Bounds on the magnetization curve of the spin-1/2 Heisenberg antiferromagnet on a modulated dice lattice, J = (1, 2/3, 1/4, 3/4)

Spins 1/2 sit on an infinite dice lattice with a periodic pattern of couplings. Its 2D cell has twelve sites (A1 to A3, B, C1 to C6, D1, D2), and C2(−1,0) is C2 shifted by (−1,0) cells. Each cell's 24 bonds form four symmetry classes:
class 1, J₁ = 1: A1–C1, A1–C5, A2–C3, A2–C6, A3–C2(−1,0), A3–C4 (making three-site paths)
class 2, J₂ = 2/3: A1–D1, A1–D2(0,1), A2–D1, A2–D2(1,0), A3–D1, A3–D2 (making a connected net)
class 3, J₃ = 1/4: B–C1, B–C2, B–C3(0,1), B–C4(1,0), B–C5, B–C6(0,1) (making six-arm stars)
class 4, J₄ = 3/4: A1–C3(−1,1), A1–C4, A2–C1, A2–C2, A3–C5(0,−1), A3–C6 (making three-site paths)
H = Σ J Sᵢ·Sⱼ − h Σ Sᶻᵢ counts each bond once, with ħ = 1. Bound the ground-state energy per site e at every h ≥ 0, and the field h* at which all spins become polarized.

Decimal bounds and ranges are rounded outwards (lower ends down, upper ends up). Gaps and the trial energy's size come from the rounded bounds.

Let c₁, c₂, c₃, c₄ be the mean of ⟨S·S⟩ over each class, and m that of ⟨Sᶻ⟩, which by site letter is m = (1/4)m(A) + (1/12)m(B) + (1/2)m(C) + (1/6)m(D). Then e = (1/2)c₁ + (1/3)c₂ + (1/8)c₃ + (3/8)c₄ − hm. A piece with total spin T has Tᶻ ≤ T, so any rising line under its levels, plotted against T, is an operator inequality in Tᶻ. Averaged over the piece's symmetry copies, it holds for these means in any state. S₁, S₂, … are a piece's spins as listed, and a sum of spins shares its letter with its quantum number.

The bond A1–C1 has levels −3/4, 1/4 at T = 0, 1, so c₁ ≥ max[−3/4, m(A) + m(C) − 3/4].
The bond A1–D1 likewise gives c₂ ≥ max[−3/4, m(A) + m(D) − 3/4].
The bond B–C1 likewise gives c₃ ≥ max[−3/4, m(B) + m(C) − 3/4].
The bond A1–C3(−1,1) likewise gives c₄ ≥ max[−3/4, m(A) + m(C) − 3/4].
(a) On the six-arm star {A1, C1, C4, C5, D1, D2(0,1), C3(−1,1)}, K = S₂+…+S₇ and T = S₁+K give S₁·K = (1/2)T(T+1) − (1/2)K(K+1) − 3/8. Its lowest level for each T is −1, −3/2, −2, 3/2 at T = 1/2, 3/2, 5/2, 7/2, and Tᶻ averages to m(A) + 4m(C) + 2m(D). So
  2c₁ + 2c₂ + 2c₄ ≥ max[−2, (7/2)m(A) + 14m(C) + 7m(D) − 43/4].
(b) On the three-arm star {A1, C1, C4, C5}, K = S₂+S₃+S₄ and T = S₁+K give S₁·K = (1/2)T(T+1) − (1/2)K(K+1) − 3/8. Its lowest level for each T is −3/4, −5/4, 3/4 at T = 0, 1, 2, and Tᶻ averages to m(A) + 3m(C). So
  2c₁ + c₄ ≥ max[−5/4, 2m(A) + 6m(C) − 13/4].
(c) The three-arm star {A1, C1, D1, D2(0,1)} has the levels of (b), and Tᶻ averages to m(A) + m(C) + 2m(D). So
  c₁ + 2c₂ ≥ max[−5/4, 2m(A) + 2m(C) + 4m(D) − 13/4].

Minimizing e under these, with c₁ ≤ 1/4, c₂ ≤ 1/4, c₃ ≤ 1/4, c₄ ≤ 1/4, |m(A)| ≤ 1/2, |m(B)| ≤ 1/2, |m(C)| ≤ 1/2 and |m(D)| ≤ 1/2, gives a broken line:
h | optimal c₁, c₂, c₃, c₄ | optimal m(A), m(B), m(C), m(D) | e ≥
0 to 2/5 | −7/12, −1/3, −3/4, −1/12 | −1/4, −5/12, 5/12, 5/12 | −19/36 − (13/72)h
2/5 to 3/2 | −5/12, −1/6, −3/4, −5/12 | 0, −1/3, 1/3, 11/24 | −37/72 − (31/144)h
3/2 to 23/10 | −5/12, −1/6, 1/12, −5/12 | 0, 1/2, 1/3, 11/24 | −59/144 − (41/144)h
23/10 to 109/38 | −1/3, −1/3, 5/48, −1/3 | 1/16, 1/2, 17/48, 17/48 | −449/1152 − (169/576)h
109/38 to 869/244 | −11/108, −14/27, 25/108, −41/108 | −1/9, 1/2, 13/27, 37/108 | −437/1296 − (101/324)h
above 869/244 | 1/4, 1/4, 1/4, 1/4 | 1/2, 1/2, 1/2, 1/2 | 1/3 − (1/2)h
As e is concave in h, and its slope is at least −1/2, only the corners need proof, each by a positive combination of the inequalities. For example:
  h = 0: e = (1/8)c₃ + (5/18)(c₁ + c₂ + c₄) + (7/72)(2c₁ + c₄) + (1/36)(c₁ + 2c₂) ≥ −3/32 − 5/18 − 35/288 − 5/144 = −19/36
  h = 23/10: e = (1/15)(−m(B)) + (3/80)(c₁ − m(A) − m(C)) + (1/8)(c₃ − m(B) − m(C)) + (29/240)(c₄ − m(A) − m(C)) + (17/120)(c₁ + c₂ + c₄) + (9/80)(2c₁ + c₄ − 2m(A) − 6m(C)) + (23/240)(c₁ + 2c₂ − 2m(A) − 2m(C) − 4m(D)) ≥ −1/30 − 9/320 − 3/32 − 29/320 − 17/120 − 117/320 − 299/960 = −511/480
  h = 869/244: e = (503/2928)(−m(B)) + (79/732)(c₂ − m(A) − m(D)) + (1/8)(c₃ − m(B) − m(C)) + (10/61)(c₄ − m(A) − m(C)) + (17/2928)(4c₁ + 4c₂ + 4c₄ − 7m(A) − 28m(C) − 14m(D)) + (275/1464)(2c₁ + c₄ − 2m(A) − 6m(C)) + (37/366)(c₁ + 2c₂ − 2m(A) − 2m(C) − 4m(D)) ≥ −503/5856 − 79/976 − 3/32 − 15/122 − 731/5856 − 3575/5856 − 481/1464 = −2119/1464

Trial states give upper bounds. In the cone state the spins have azimuth 0° at A1, 0° at A2, 0° at A3, 0° at B, 180° at C1, 180° at C2, 180° at C3, 180° at C4, 180° at C5, 180° at C6, 180° at D1, 180° at D2 in every cell, and one polar angle θ. So e ≤ −(1/3) sin²θ + (1/3) cos²θ − (1/2)h cos θ, which is least at cos θ = (3/8)h, up to 1.
State 1 has A1 and A2 down and the rest up: c₁ = −1/12, c₂ = −1/12, c₃ = 1/4, c₄ = −1/12 and m = 1/3, so e ≤ −5/72 − (1/3)h.
State 2 has all spins up: c₁ = 1/4, c₂ = 1/4, c₃ = 1/4, c₄ = 1/4 and m = 1/2, so e ≤ 1/3 − (1/2)h.

The pieces are added one at a time below. Gaps are relative to 0.333, the size of the trial energy at h = 0. The last column is what the inequalities allow once e is at most the trial energy, before that is rounded.
h | e ≥ from bonds | with (a) | with (b) | with (c) | e ≤ | gap | m over its saturated value
0 | −1.000 | −0.573 | −0.542 | −0.528 | −0.333 (cone) | 59% | ≤ 0.63
1 | −1.167 | −0.749 | −0.739 | −0.730 | −0.427 (cone) | 91% | ≤ 0.80
2 | −1.375 | −1.021 | −1.005 | −0.980 | −0.736 (state 1) | 73% | 0.20 to 0.92
3 | −1.625 | −1.355 | −1.308 | −1.273 | −1.166 (state 2) | 32% | 0.43 to 1.00

Above h = 869/244 the lower bound equals the polarized state's energy, so h* ≤ 869/244. The cone is lower than that state up to h = 8/3. Small tilts εu, with u = 8, 8, 8, 1, −3, −3, −3, −3, −3, −3, −3, −3 on A1, A2, A3, B, C1, C2, C3, C4, C5, C6, D1, D2, do better. As Σ(uᵢ − uⱼ)² is 726, 726, 96 and 726 by class, they change a cell's energy by ε²/2 times hΣSᵢuᵢ² − ΣJSᵢSⱼ(uᵢ − uⱼ)² = (265/2)h − 3557/8, which is negative for h < 3557/1060. So 3.355 ≤ h* ≤ 3.562.